Barta's bound for the Heisenberg model on a 6-site fragment of the square lattice

For 6 spins 1/2, H = Σ Sᵢ·Sⱼ over 6 bonds: 1–2, 1–3, 2–4, 3–4, 3–5, 5–6. Bound the lowest energy E with total Sᶻ = 0, and the step from E to the lowest energy with Sᶻ = 1.

Bounds are rounded outwards (lower ones down, upper ones up) unless marked “about”. Errors and the step's range come from the printed bounds.

Rotating the sublattice {1,4,5} by π about z (Marshall) makes every exchange element −1/2, so E ≥ min Hψ/ψ for any ψ > 0 on the 20 configurations with 3 spins down. By Lieb–Mattis the ground state has spin (3 − 3)/2 = 0, so E is its energy. If a counts antiparallel bonds, ψ = 1 has Hψ/ψ = 1.5 − a. As a is at most 6 and averages 6×2×3×3/(6×5) = 18/5, −4.5 ≤ E ≤ −2.100.

Take ψ = tᵃ with t = 1.38. Exchanging an antiparallel bond's spins adds −½t^(the change in a) to the diagonal energy. The worst configuration at each a:
a | configurations | down spins of the worst | Hψ/ψ
6 | 2 | {1,4,5} | −1.5 − ½(t⁻¹ + 2t⁻² + 3t⁻³) ≥ −2.959
5 | 2 | {2,3,5} | −1 − ½(t + 2t⁻¹ + 2t⁻²) ≥ −2.940
4 | 4 | {1,2,5} | −0.5 − ½(t² + t + 2t⁻¹) ≥ −2.867
3 | 10 | {1,3,5} | −½(t³ + t² + t) ≥ −2.957
2 | 2 | {1,2,4} | 0.5 − ½(2t) ≥ −0.880
So E ≥ −2.959. Raising t worsens the row a = 3, and lowering it a = 6. Numerically, those values of a hold 16% and 42% of the true state's weight.

For comparison, H is the sum of the stars of 2 bonds around {1,4,5}, with the minima −(2 + 2)/4, so E ≥ −3×1 = −3.

The eigenvector certifies −2.85079 ≤ E ≤ −2.85078. Barta's and Rayleigh's bounds, each optimized, with parameters counted after symmetry and errors relative to that upper end:
  tᵃ (1 parameter): −2.958 (3.8%) and −2.752 (3.5%)
  a factor per bond (4 parameters): −2.900 (1.7%) and −2.8491 (0.059%)
  + pairs at distance 2 (6 parameters): −2.85079 (<0.001%) and −2.85078 (<0.001%)
  + all pairs (6 parameters): −2.85079 (<0.001%) and −2.85078 (<0.001%)
Rayleigh's best t is about 1.534, and at its unrounded value Barta's bound is about −3.7.

With 2 spins down, such functions give [−2.1259, −2.125899]. So by them alone the singlet–triplet gap lies between −2.1259 + 2.85078 = 0.72488 and −2.125899 + 2.85079 = 0.724891. That sector's eigenvector certifies [−2.125900, −2.125899], and the two eigenvectors put the difference in [0.72488, 0.724891].